When do the charges 2 and −5 bind the state (1,0,1)?

An electron in ℝ³ has H = −½Δ − 2/r_A + 5/r_B in atomic units, with A and B fixed R apart. In ξ = (r_A+r_B)/R and η = (r_B−r_A)/R, that state has axial angular momentum m = 1, one node in ξ and no node in η. We enclose the critical distance R* beyond which its energy E is negative.

Bounds are rounded outwards (lower ones down, upper ones up). Gaps and percentages come from the printed bounds, and the last table's shares are rounded down.

Far apart it is A's n = 3 parabolic state with n₁ = 1 and n₂ = 0, and E ≈ −2/9 + 5/R − 45/(4R²), whose first two terms cancel at R = 22.5. By scaling, a level once bound stays so as R grows. At zero energy, 2r_Ar_B·H splits into X = −∂(ξ²−1)∂ + 1/(ξ²−1) + 3Rξ and Y = −∂(1−η²)∂ + 1/(1−η²) − 7Rη. The state is bound exactly when X's second eigenvalue α and Y's lowest β have α + β < 0.
Put κ² = 6R and x = κ(ξ−1). Expand in Laguerre functions, f = √x e^(−x/2) Σ cₖLₖ⁽¹⁾(x), whose squared norms go as the binomials C(k+1,1). X is the diagonal κ(2k+2) + κ²/2 + ¼, plus D†D with D = x d/dx + ½, minus 0.5κ/(x+2κ). D†D is a sum of squares, Σ ¼C(k+1,1)[k·cₖ₋₁ − (k+2)cₖ₊₁]². The last term is −1/4 plus more squares, since f²x/(x+2κ) is the minimum of (f−d)² + xd²/(2κ) over a second series d with coefficients dₖ. On series Σ (2l+1)uₗPₗ⁽¹⁾(η) of associated Legendre functions, Y has the form Σ C(l+1,2)[(2l+1)(l²+l−7R)uₗ² + 7R(l+2)(uₗ−uₗ₊₁)²]. Dropping squares lowers every eigenvalue, setting coefficients to zero raises it, and the negative pivots of Gaussian elimination count a form's negative eigenvalues. Forms are shown rounded, but their pivots come from the exact ones.

Take κ = 10.5, so R = 18.375, and drop the squares that reach k ≥ 4 or l ≥ 9. X − 98 leaves a tail ≥ 62.1 and
−21.88c₀² − 1.75c₁² + 60.38c₂² + 164.5c₃² + 0.25(2c₁)² + 0.5(c₀ − 3c₂)² + 0.75(2c₁ − 4c₃)² + 0.25(c₀ − d₀)² + 0.5(c₁ − d₁)² + 0.75(c₂ − d₂)² + (c₃ − d₃)² + 0.02381(d₀ − d₁)² + 0.07143(d₁ − d₂)² + 0.1429(d₂ − d₃)²,
with the pivots 0.274 (d₀), −21.4 (c₀), 0.593 (d₁), 2.33 (c₁), 0.954 (d₂), 65.1 (c₂), 1.12 (d₃), 161 (c₃), so α ≥ 98. Y + 98 leaves a tail ≥ 59.3 and this matrix:
l | diagonal | to l+1 | pivot
1 | 300 | −385.9 | 300
2 | 1560 | −1544 | 1064
3 | 4620 | −3859 | 2380
4 | 10620 | −7718 | 4364
5 | 21120 | −13506 | 7473
6 | 38220 | −21609 | 13811
7 | 64680 | −32414 | 30871
8 | 57735 | – | 23702
With no negative pivot, β ≥ −98, so R* ≥ 18.375.

Take κ = 11, so R = 121/6, and zero the coefficients with k ≥ 4 or l ≥ 9. X − 107 leaves the form
−24.5c₀² − 5c₁² + 58.5c₂² + 166c₃² + 0.25(2c₁)² + 0.5(c₀ − 3c₂)² + 0.75(2c₁ − 4c₃)² + (3c₂)² + 1.25(4c₃)² + 0.25(c₀ − d₀)² + 0.5(c₁ − d₁)² + 0.75(c₂ − d₂)² + (c₃ − d₃)² + 0.02273(d₀ − d₁)² + 0.06818(d₁ − d₂)² + 0.1364(d₂ − d₃)² + 0.2273d₃²,
with the pivots 0.273 (d₀), −24.0 (c₀), 0.589 (d₁), −0.924 (c₁), 0.950 (d₂), 72.3 (c₂), 1.34 (d₃), 237 (c₃), so α < 107. Y + 107 leaves this matrix:
l | diagonal | to l+1 | pivot
1 | 327 | −423.5 | 327
2 | 1695 | −1694 | 1147
3 | 4998 | −4235 | 2495
4 | 11430 | −8470 | 4242
5 | 22605 | −14823 | 5692
6 | 40677 | −23716 | 2079
7 | 68460 | −35574 | −202069
8 | 109548 | – | 115811
With one negative pivot, β < −107, so R* < 121/6.

With R tuned, longer cuts close in on R*:
Laguerre terms | Legendre terms | R* ≥ | R* < | gap/R* | time
3 | 2 | 8 | 5730 | 29521% | 20 ms
3 | 4 | 12.6 | 26.4 | 71% | 20 ms
3 | 6 | 16.9 | 20.1 | 17% | 20 ms
4 | 8 | 19.25 | 19.42 | 0.88% | 30 ms
4 | 10 | 19.3759 | 19.3837 | 0.040% | 30 ms
6 | 12 | 19.382770 | 19.382828 | 0.00030% | 40 ms
9 | 14 | 19.3828209 | 19.3828215 | 3.1×10⁻⁶% | 50 ms
The estimate 22.5 was 16% too large.

Past 19.4, separation at E < 0 encloses the energy:
R | E | share of −2/9, at least | large-R series
21 | [−0.0202, −0.0140] | 6.3% | −0.00964
25 | [−0.0427, −0.0426] | 19% | −0.0402
31 | [−0.0739, −0.0738] | 33% | −0.0726
39 | [−0.102, −0.101] | 45% | −0.101
58 | [−0.140, −0.139] | 62% | −0.139
97 | [−0.172, −0.171] | 76% | −0.172